Solvable potentials from below for a Coulomb potential with a 1/r⁴ core in four dimensions

(a) A particle in four dimensions has H = −∇² + V with V = 9/r⁴ − 36/r (ħ²/2m = 1). E₀ < E₁ < … are its levels with angular momentum ℓ = 2. Bound the first levels from below, each by its own solvable potential, and enclose the spacing E₁ − E₀.
(b) As in (a), with V = 9/r⁴ − 60/r.

Bounds are rounded outwards (lower ones down, upper ones up). Percentages and bounds on E₁ − E₀ come from the rounded numbers as printed.

(a) Writing ψ = r²Yf(r), with Y a spherical harmonic, makes f a radial function in 8 dimensions, with ∇²f = f″ + 7f′/r and weight r⁷.

By the min–max principle, V ≥ V₀ + C everywhere puts each level at least C above the matching level of V₀. The best V₀ can differ for each n.

Level n = 0. The Kratzer potential V₀ = 16/r² − 44/r has levels eₙ = −1936/(2n + 11)². Since
  r⁴(V − V₀ + 1/5) = r⁴/5 + 8r³ − 16r² + 9 = r(r − 4/3)²(r/5 + 128/15) + (32/5)(r − 32/27)² + 37/3645 ≥ 0
min–max gives E₀ ≥ −16 − 1/5 = −81/5.

Level n = 1. With the same comparison to V₀ = 16/r² − 44/r, min–max gives E₁ ≥ −1936/169 − 1/5 = −9849/845.

Level n = 2. The Kratzer potential V₀ = 45/(4r²) − 41/r has levels eₙ = −1681/(4(n + 5)²). Since
  r⁴(V − V₀) = 5r³ − 45r²/4 + 9 = (r − 3/2)²(5r + 15/4) + 9/16 ≥ 0
min–max gives E₂ ≥ −1681/196.

Upper bounds. The eigenvalues of H on any two-dimensional subspace, its Ritz values, lie above E₀ and E₁ in turn. Take φ = r^(7/2) e^(−4r) and the orthogonal χ = (r − 15/8)φ. Matrix elements are taken as (g, Hh) = ∫(g′h′ + Vgh). Averaging over the normalized φ², ⟨rⁿ⁺¹⟩/⟨rⁿ⟩ = (n + 15)/8, so ⟨1/r⁴⟩ = 512/3003, ⟨1/r³⟩ = 64/273, ⟨1/r²⟩ = 32/91, ⟨1/r⟩ = 4/7, ⟨r⟩ = 15/8 and ⟨r²⟩ = 15/4. Then
  (φ, Hφ) = ⟨16 − 64/r + 49/(4r²) + 9/r⁴⟩ = 16 − 256/7 + 56/13 + 1536/1001 = −14744/1001
  (φ, Hχ) = ⟨16r − 98 + 543/(4r) − 735/(32r²) + 9/r³ − 135/(8r⁴)⟩ = 30 − 98 + 543/7 − 105/13 + 192/91 − 2880/1001 = 8/11
  (χ, Hχ) = ⟨16r² − 132r + 663/2 − 4545/(16r) + 13329/(256r²) − 135/(4r³) + 2025/(64r⁴)⟩ = 60 − 495/2 + 663/2 − 4545/28 + 13329/728 − 720/91 + 5400/1001 = −20259/8008
  ‖χ‖² = ⟨r² − 15r/4 + 225/64⟩ = 15/4 − 225/32 + 225/64 = 15/64
The Ritz values solve (E + 14744/1001)(E + 54024/5005) = 4096/1815, so E₀ ≤ −63872/5005 − √((9848/5005)² + 4096/1815) < −15.23 and E₁ ≤ −63872/5005 + √((9848/5005)² + 4096/1815) < −10.28.

So −16.20 ≤ E₀ ≤ −15.23 and −11.66 ≤ E₁ ≤ −10.28, which gives 3.57 ≤ E₁ − E₀ ≤ 5.92. Numerically (not certified) the levels are −15.335, −10.321 and −7.419, so the lower bounds −16.20, −11.66 and −8.58 miss by 17%, 27% and 23% of the first spacing.

(b) Level n = 0. The Kratzer potential V₀ = 27/r² − 78/r has levels eₙ = −6084/(2n + 13)². Since
  r⁴(V − V₀) = 18r³ − 27r² + 9 = (r − 1)²(18r + 9) ≥ 0
min–max gives E₀ ≥ −36.

Level n = 1. With the same comparison to V₀ = 27/r² − 78/r, min–max gives E₁ ≥ −676/25.

Level n = 2. The Kratzer potential V₀ = 85/(4r²) − 72/r has levels eₙ = −1296/(n + 6)². Since
  r⁴(V − V₀ + 3/5) = 3r⁴/5 + 12r³ − 85r²/4 + 9 = (r − 11/10)²(3r²/5 + 333r/25 + 916/125) + 11r/2500 + 416/3125 ≥ 0
min–max gives E₂ ≥ −81/4 − 3/5 = −417/20.

Upper bounds. Take φ = r^(9/2) e^(−6r) and the orthogonal χ = (r − 17/12)φ. Averaging over the normalized φ², ⟨rⁿ⁺¹⟩/⟨rⁿ⟩ = (n + 17)/12, so ⟨1/r⁴⟩ = 216/455, ⟨1/r³⟩ = 18/35, ⟨1/r²⟩ = 3/5, ⟨1/r⟩ = 3/4, ⟨r⟩ = 17/12 and ⟨r²⟩ = 17/8. Then
  (φ, Hφ) = ⟨36 − 114/r + 81/(4r²) + 9/r⁴⟩ = 36 − 171/2 + 243/20 + 1944/455 = −60201/1820
  (φ, Hχ) = ⟨36r − 171 + 745/(4r) − 459/(16r²) + 9/r³ − 51/(4r⁴)⟩ = 51 − 171 + 2235/16 − 1377/80 + 162/35 − 2754/455 = 765/728
  (χ, Hχ) = ⟨36r² − 228r + 885/2 − 3587/(12r) + 3177/(64r²) − 51/(2r³) + 289/(16r⁴)⟩ = 153/2 − 323 + 885/2 − 3587/16 + 9531/320 − 459/35 + 7803/910 = −85691/29120
  ‖χ‖² = ⟨r² − 17r/6 + 289/144⟩ = 17/8 − 289/72 + 289/144 = 17/144
The Ritz values solve (E + 60201/1820)(E + 771219/30940) = 309825/33124, so E₀ ≤ −448659/15470 − √((126099/30940)² + 309825/33124) < −34.0 and E₁ ≤ −448659/15470 + √((126099/30940)² + 309825/33124) < −23.9.

So −36.0 ≤ E₀ ≤ −34.0 and −27.1 ≤ E₁ ≤ −23.9, which gives 6.9 ≤ E₁ − E₀ ≤ 12.1. Numerically (not certified) the levels are −34.26, −23.99 and −17.72, so the lower bounds −36.0, −27.1 and −20.9 miss by 17%, 30% and 31% of the first spacing.